Whole electrons as constraints: thioformamide (H₂NCHS) as the C–N bond stretches, (6e, 6o)

The model geometry is planar Cs, with these bond lengths in Å: C–N 1.34; C–S 1.64; N–H1 1.01; N–H2 1.01; C–H3 1.10. Angles: S–C–N 126°, H1–N–C 122°, H2–N–C 119°, H3–C–N 112°. Dihedral: H1–N–C–S 180°. From there C–N is set to r = 1.34, 2.7, 3.4 and 4.3 Å, the pieces moving rigidly. At each point H is the Coulomb Hamiltonian of 6 electrons in the 6 active orbitals of a ¹A′ CASSCF/def2-SVP solution, with 13 inner orbitals (11 a′, 2 a″) kept full. This finite model is defined by its integrals in double precision, and its lower bounds say nothing about the continuum.

The active orbitals are rotated to diagonalize their Löwdin population on one side of the bond, A (N, H1 and H2), assigned to A if that exceeds ½, and made natural within each side. At 4.3 Å, A has orbital 1 of these (Cs labels):
1 (a′): on N; N 2p 82%, N 2s 14%
2 (a′): σ(C–S); S 3p 51%, C 2p 29%
3 (a″): π(C–S); S 3p 59%, C 2p 40%
4 (a′): mixed; C 2p 67%, C 2s 17%
5 (a″): π*(C–S); C 2p 60%, S 3p 40%
6 (a′): σ*(C–S); S 3p 41%, C 2p 29%

E(r) is H's lowest singlet eigenvalue, in millihartree (mEh) from −491.452 hartree, and the stretching energy is E(4.3 Å) − E(1.34 Å). Do the density-matrix lower bounds share out fractions of an electron, and what does it buy to forbid that?

Energy bounds are rounded outwards (lower ones down, upper ones up). The gaps and percentages that follow come from the printed numbers.

⟨H⟩ is linear in the one- and two-electron density matrices (the moments), so its minimum under conditions that every state obeys is a lower bound, here certified in interval arithmetic. The minimizing moments are called the optimum. With annihilators a, occupations n = a†a and their total N, ⟨B†B⟩ ≥ 0 for any linear combination B of monomials aa (D), a†a† (Q) or a†a (G). For aaa (T1) or a†aa (T2), the three-electron terms cancel in ⟨B†B + BB†⟩ ≥ 0. The moments are spin-invariant, and obey the sum rules ⟨X(N − 6)⟩ = ⟨XS_z⟩ = 0 for X = 1 or a†a.

A count K, meaning a sum of occupations with integer coefficients, has integer eigenvalues, so ⟨(K − j)(K − j − 1)⟩ ≥ 0 for every whole j. This cut is linear in the moments. It says that if ⟨K⟩ has the fractional part f, then K's variance is at least f(1 − f), where G only asks for 0.

Full CI gives a numerically exact trial state Ψ, and a stretching energy of 213.659 mEh. Each lower bound below is followed by its gap to the trial energy, as a share of that. N_A counts the active electrons on A, and is listed by its mean and variance (rounded and uncertified).
r | E ≤ | N_A in Ψ | E ≥ by DQG | its N_A | E ≥ by DQG+T1+T2 | its N_A
1.34 Å | 0.169 | 1.137, 0.421 | −3.76 (1.8%) | 1.136, 0.417 | −0.007 (0.082%) | 1.137, 0.421
2.7 Å | 194.988 | 1.038, 0.092 | 187.37 (3.6%) | 1.038, 0.091 | 194.500 (0.23%) | 1.038, 0.092
3.4 Å | 211.590 | 1.004, 0.012 | 204.25 (3.4%) | 1.005, 0.013 | 211.129 (0.22%) | 1.004, 0.012
4.3 Å | 213.828 | 1.000, 0.001 | 206.64 (3.4%) | 1.001, 0.001 | 213.378 (0.21%) | 1.000, 0.001
At 4.3 Å neither optimum clearly breaks the cut for N_A, but other counts can still be too sharp.

At 4.3 Å, Ψ has the leading weights |122100⟩ 0.924, |120120⟩ 0.039, |121110⟩ 0.013, |111111⟩ 0.012 (digits are occupations), and the mean occupations 1.00, 1.97, 1.89, 1.00, 0.11, 0.03. The DQG optimum has 1.00, 1.97, 1.87, 1.00, 0.13, 0.03. A search over coefficients 0 and ±1 now adds, at first one at a time, cuts that are violated by over 0.001 (n with no arrow counts both spins). Each line describes the optimum under the cuts above it, only the first few are shown, and a sum marked ≈ was taken before rounding. From DQG, each line's cut is the best of up to six tried.

From DQG, where E ≥ 206.64:
K = n₂↑ + n₄ + n₅↑ + n₆↑ − n₁ has the mean 1.062 and the variance 0.038, below 0.062×0.938 = 0.058 (in Ψ, 1.054 and 0.056). Imposing ⟨(K − 1)(K − 2)⟩ ≥ 0 gives E ≥ 206.88, with 3.3% of the gap closed.
K = n₁↑ + n₄↑ + n₅↑ has the mean 1.0633 and the variance 0.0568, below 0.0633×0.9367 = 0.0593 (in Ψ, 1.0552 and 0.0533). Imposing ⟨(K − 1)(K − 2)⟩ ≥ 0 gives E ≥ 206.92, with 3.9% of the gap closed so far.
K = n₁↑ + n₃↑ + n₄↑ has the mean 1.9385 and the variance 0.0555, below 0.9385×0.0615 = 0.0577 (in Ψ, 1.9456 and 0.0533). Imposing ⟨(K − 1)(K − 2)⟩ ≥ 0 gives E ≥ 206.98, with 4.7% of the gap closed so far.
K = n₁ + n₂↑ + n₄↓ + n₆↑ has the mean 2.4993 and the variance 0.2472, below 0.4993×0.5007 = 0.2500 (in Ψ, 2.4996 and 0.2528). Imposing ⟨(K − 2)(K − 3)⟩ ≥ 0 gives E ≥ 207.03, with 5.4% of the gap closed so far.

At 2.7 Å, the orbitals are 1 [on N, a′], 2 [σ(C–S), a′], 3 [π(C–S), a″], 4 [on C, a′], 5 [π*(C–S), a″] and 6 [σ*(C–S), a′], with the first on A. Ψ has the leading weights |122100⟩ 0.841, |222000⟩ 0.060, |120120⟩ 0.035, |022200⟩ 0.026, and the mean occupations 1.04, 1.97, 1.89, 0.96, 0.11, 0.03. The DQG optimum has 1.04, 1.97, 1.88, 0.96, 0.12, 0.03.

From DQG, where E ≥ 187.37:
K = n₁↑ + n₄↑ − n₃↓ has the mean 0.0634 and the variance 0.0531, below 0.0634×0.9366 = 0.0594 (in Ψ, 0.0536 and 0.0531). Imposing ⟨K(K − 1)⟩ ≥ 0 gives E ≥ 187.52, with 2.0% of the gap closed.
K = n₂↑ + n₃↑ + n₆↑ − n₂↓ − n₆↓ has the mean 0.9385 and the variance 0.0559, below 0.9385×0.0615 = 0.0577 (in Ψ, 0.9469 and 0.0555). Imposing ⟨K(K − 1)⟩ ≥ 0 gives E ≥ 187.55, with 2.4% of the gap closed so far.
K = n₁↑ + n₄↑ + n₅↑ has the mean 1.0628 and the variance 0.0572, below 0.0628×0.9372 = 0.0589 (in Ψ, 1.0540 and 0.0522). Imposing ⟨(K − 1)(K − 2)⟩ ≥ 0 gives E ≥ 187.57, with 2.6% of the gap closed so far.

The lower bounds after up to 15 such cuts each (at most 12 a round), with the share of each gap that the cut for N_A alone closes, and that all of them close (– if the search found none violated by over 0.001 at the start, or there was no gap):
r | DQG and cuts | N_A alone | all cuts | DQG+T1+T2 and cuts | N_A alone | all cuts
1.34 Å | −3.69 (1.8%) | – | 1.8% | −0.007 (0.082%) | – | –
2.7 Å | 187.60 (3.5%) | – | 3.0% | 194.500 (0.23%) | – | –
3.4 Å | 204.48 (3.3%) | – | 3.1% | 211.129 (0.22%) | – | –
4.3 Å | 207.07 (3.2%) | – | 6.0% | 213.378 (0.21%) | – | –

At 4.3 Å, DQG with cuts (3.7 s, the whole search included) is still looser than DQG+T1+T2 without (0.8 s). In this orbital space the stretching energy is at least 206.64 − 0.169 = 206.471 mEh by DQG, and at least 213.378 − 0.169 = 213.209 by DQG+T1+T2.